Casimir bounds for V₉ as a 9-site fragment of the face-centred cubic lattice

All 9 sites are V⁴⁺ (s = 1/2). H = Σ J Sᵢ·Sⱼ over 16 bonds (model values, cm⁻¹):
J = 20 on 1–5, 1–6, 2–5, 2–7, 3–6, 3–8, 4–7, 4–8, 5–6, 5–7, 5–9, 6–8, 6–9, 7–8, 7–9, 8–9
Bound E₀, the lowest of its 512 energies, by splitting H into solvable pieces.

Bounds are rounded outwards (lower ones down, upper ones up). Gaps, the slack and its shares come from the printed numbers.

If H is a sum of pieces, E₀ is at least the sum of their lowest eigenvalues. S(A) sums the spins on the sites A, so S(A)² = Σ s(s+1) + 2Σ Sᵢ·Sⱼ. Two such spins of sizes a and b, coupled to c (written a ⊗ b → c), have S(A)·S(B) = [c(c+1) − a(a+1) − b(b+1)]/2. Images are under the 8 symmetries generated by (2 3)(5 6)(7 8) and (1 2)(3 4)(6 7).

Minimizing each bond, E₀ ≥ −16×20×(1/2)×(1/2 + 1) = −240. That would need S₅·S(1,2,6,7,9) = −5×0.75 = −3.75, below its minimum −1.75.

A star is a site with some of its neighbours. A linear program shares the couplings among stars:
  10 S₅·S(1,2,6,9) ≥ −10×(1/2)×(2 + 1) = −15 [8 images]
Pairs in several pieces get their full J: 2×10 = 20 on 1–5, 5–6, 5–9 (and pairs equivalent by symmetry). So E₀ ≥ −8×15 = −120. No weights do better: ⟨Sᵢ·Sⱼ⟩ = −0.5 on 1–5, 1–6, 2–5, 2–7, 3–6, 3–8, 4–7, 4–8; −0.25 on 5–6, 5–7, 5–9, 6–8, 6–9, 7–8, 7–9, 8–9 obeys all such inequalities at this energy. But it makes S(1,5,6)² = 2.25 + 2×(−2×0.5 − 0.25) = −0.25, below its minimum 0.75.

Adding triangles:
  20 S₉·S(5,6,7,8) ≥ −20×(1/2)×(2 + 1) = −30
  10 S(1,5,6)² ≥ 10×(1/2)×(3/2) = 7.5; likewise S(2,5,7)², S(3,6,8)² and S(4,7,8)²
Subtract the squares' s(s+1) terms, 120×0.75 = 90. So E₀ ≥ −30 + 4×7.5 − 90 = −90. Bicliques such as S(5,8)·S(6,7,9) gain nothing.

S(A)², S(B)² and S(A)·S(B) commute, so mixed pieces are solvable too, bonded or not:
  (33/20) S(5,6,7,8)·S(1,2,3,4,9) + (17/20) S(5,6,7,8)² + (4/5) S(1,2,3,4,9)² is least at 2 ⊗ 5/2 → 1/2: (33/20)×(−7) + (17/20)×6 + (4/5)×(35/4) = 11/20
  −(43/10) S₁·S(2,3,4,7,8,9) + (43/40) S(2,3,4,7,8,9)² is least at 1/2 ⊗ 1 → 3/2: −(43/10)×(1/2) + (43/40)×2 = 0 [4 images]
  (6/5) S₅·S(1,2,3,6,7,9) + (3/20) S(1,2,3,6,7,9)² is least at 1/2 ⊗ 2 → 3/2: (6/5)×(−3/2) + (3/20)×6 = −9/10 [8 images]
  −(1/4) S₁·S(2,3,7,8,9) + (1/20) S(2,3,7,8,9)² is least at 1/2 ⊗ 1/2 → 1: −(1/4)×(1/4) + (1/20)×(3/4) = −1/40 [4 images]
  −(7/2) S(1,5,6)·S(4,7,8) + (49/40) S(1,5,6)² + (49/40) S(4,7,8)² is least at 1/2 ⊗ 1/2 → 1: −(7/2)×(1/4) + (49/40)×(3/4) + (49/40)×(3/4) = 77/80 [2 images]
  (123/20) S₅·S(1,2,6,7,9) + (41/40) S(1,2,6,7,9)² is least at 1/2 ⊗ 3/2 → 1: (123/20)×(−5/4) + (41/40)×(15/4) = −123/32 [4 images]
  −(48/5) S₉·S(1,4) + (12/5) S(1,4)² is least at 1/2 ⊗ 1 → 3/2: −(48/5)×(1/2) + (12/5)×2 = 0 [2 images]
  −(1/20) S₁·S₂ ≥ −(1/20)×(1/2)×(1/2) = −1/80; likewise S₁·S₃, S₂·S₄ and S₃·S₄
Pairs in several pieces get their full J: 2×43/20 + 41/20 + 8/5 + 4×3/10 − 1/20 − 2×1/4 − 2×43/10 = 0 on 1–2; 24/5 + 2×43/20 + 8/5 + 4×3/10 + 2×1/10 − 7/2 − 2×43/10 = 0 on 1–4; 123/20 + 49/20 + 2×43/20 + 41/20 + 33/20 + 2×6/5 + 3×3/10 + 1/10 = 20 on 1–5; 43/20 + 41/20 + 33/20 + 6/5 + 3×3/10 + 1/10 − 1/4 − 7/2 − 43/10 = 0 on 1–7; 3×43/20 + 2×41/20 + 8/5 + 6×3/10 + 2×1/10 − 1/4 − 43/10 − 48/5 = 0 on 1–9; 2×123/20 + 49/20 + 43/20 + 17/10 + 4×6/5 + 1/10 − 7/2 = 20 on 5–6; 2×41/20 + 17/10 + 4×3/10 − 2×7/2 = 0 on 5–8; 123/20 + 2×43/20 + 2×41/20 + 33/20 + 2×6/5 + 4×3/10 + 2×1/10 = 20 on 5–9 (and pairs equivalent by symmetry). Subtract the squares' s(s+1) terms, (431/5)×(3/4) = 1293/20. So E₀ ≥ 11/20 − 8×9/10 − 4×1/40 + 2×77/80 − 4×123/32 − 4×1/80 − 1293/20 = −849/10.

Any state's mean energy bounds E₀ from above. A collinear state with 5, 6, 7, 8 down frustrates 5–6, 5–7, 6–8, 7–8 and gives −12×5 + 4×5 = −40. In a coupled state Sᵢ acts as gᵢS(A) (projection theorem), with g = 1 at first. Joining A to B adds the energy K times the product S(A)·S(B), where K = Σ J gᵢgⱼ over the bonds between them:
  Align S(2,9) to 1: g = 1/2.
  S(2,9) with S₅, 1 ⊗ 1/2 → 1/2: product (0.75 − 2 − 0.75)/2 = −1, K = 2×20×(1/2) = 20, energy −20; g scales by (2 − 1)/0.75 = 4/3 and −1/3.
  S(2,5,9) with S₄, 1/2 ⊗ 1/2 → 1: product (2 − 0.75 − 0.75)/2 = 0.25, K = 0, energy 0; g scales by 1/2 and 1/2.
  S(2,4,5,9) with S₇, 1 ⊗ 1/2 → 1/2: product (0.75 − 2 − 0.75)/2 = −1, K = 2×20×(1/3) + 20×(1/2) + 20×(−1/6) = 20, energy −20; g scales by (2 − 1)/0.75 = 4/3 and −1/3.
  S(2,4,5,7,9) with S₃, 1/2 ⊗ 1/2 → 1: product (2 − 0.75 − 0.75)/2 = 0.25, K = 0, energy 0; g scales by 1/2 and 1/2.
  S(2,3,4,5,7,9) with S₈, 1 ⊗ 1/2 → 1/2: product (0.75 − 2 − 0.75)/2 = −1, K = 20×(1/2) + 20×(1/3) + 20×(−1/6) + 20×(2/9) = 160/9, energy −160/9; g scales by (2 − 1)/0.75 = 4/3 and −1/3.
  S₁ with S(2,3,4,5,7,8,9), 1/2 ⊗ 1/2 → 1: product (2 − 0.75 − 0.75)/2 = 0.25, K = 20×(−4/27) = −80/27, energy −20/27; g scales by 1/2 and 1/2.
  S(1…5,7,8,9) with S₆, 1 ⊗ 1/2 → 1/2: product (0.75 − 2 − 0.75)/2 = −1, K = 20×(1/2) + 20×(1/3) + 20×(−2/27) + 20×(−1/6) + 20×(4/27) = 400/27, energy −400/27.
So E₀ ≤ −2×20 − 160/9 − 20/27 − 400/27 = −220/3, with S = 1/2.

method | certified E₀ | relative gap to −80.251
16 bonds | ≥ −240.000 | 199%
+ 119 stars | ≥ −120.000 | 50%
+ 8 triangles | ≥ −90.000 | 12%
+ 11 bicliques | ≥ −90.000 | 12%
29 pieces as above | ≥ −84.900 | 5.8%
best mixed pieces found (0.1 s) | ≥ −84.854 | 5.7%
SDP, ⟨O†O⟩ ≥ 0 for O linear in the spins (8 moments, <0.1 s) | ≥ −127.501 | 59%
SDP, O quadratic (67 moments, <0.1 s) | ≥ −81.304 | 1.3%
collinear | ≤ −40.000 | 50%
coupled | ≤ −73.333 | 8.6%
diagonalization (blocks ≤ 48, <0.1 s) | −80.252 to −80.251 | 0

Uncertified ⟨Sᵢ·Sⱼ⟩, averaged over images, in the ground state (coupled state in brackets): −0.416 (−0.380) on 1–5, 0.150 (0.144) on 5–6, −0.321 (−0.301) on 5–9. The last split's slack, −80.251 + 84.9 = 4.649, divides among its pieces by how far their means in that state (from unrounded correlations) exceed their minima:
piece | mean | minimum | share with images
6.15 S₅·S(1,2,6,7,9) + 1.025 S(1,2,6,7,9)² | −3.49 | −123/32 | 30%
−3.5 S(1,5,6)·S(4,7,8) + 1.225 S(1,5,6)² + 1.225 S(4,7,8)² | 1.43 | 0.9625 | 20%
1.2 S₅·S(1,2,3,6,7,9) + 0.15 S(1,2,3,6,7,9)² | −0.787 | −0.9 | 19%
−4.3 S₁·S(2,3,4,7,8,9) + 1.075 S(2,3,4,7,8,9)² | 0.165 | 0 | 14%
−9.6 S₉·S(1,4) + 2.4 S(1,4)² | 0.31 | 0 | 13%
−0.25 S₁·S(2,3,7,8,9) + 0.05 S(2,3,7,8,9)² | 0.001 | −0.025 | 2%
−0.05 S₁·S₂ | −0.008 | −0.0125 | <0.5%
1.65 S(5,6,7,8)·S(1,2,3,4,9) + 0.85 S(5,6,7,8)² + 0.8 S(1,2,3,4,9)² | 0.564 | 0.55 | <0.5%
Rounding makes the shares total 98%.

Diagonalization finds S = 1/2 for the ground state. It puts other total spins, led by 3/2, above −67.253, so at least 12.998 cm⁻¹ higher.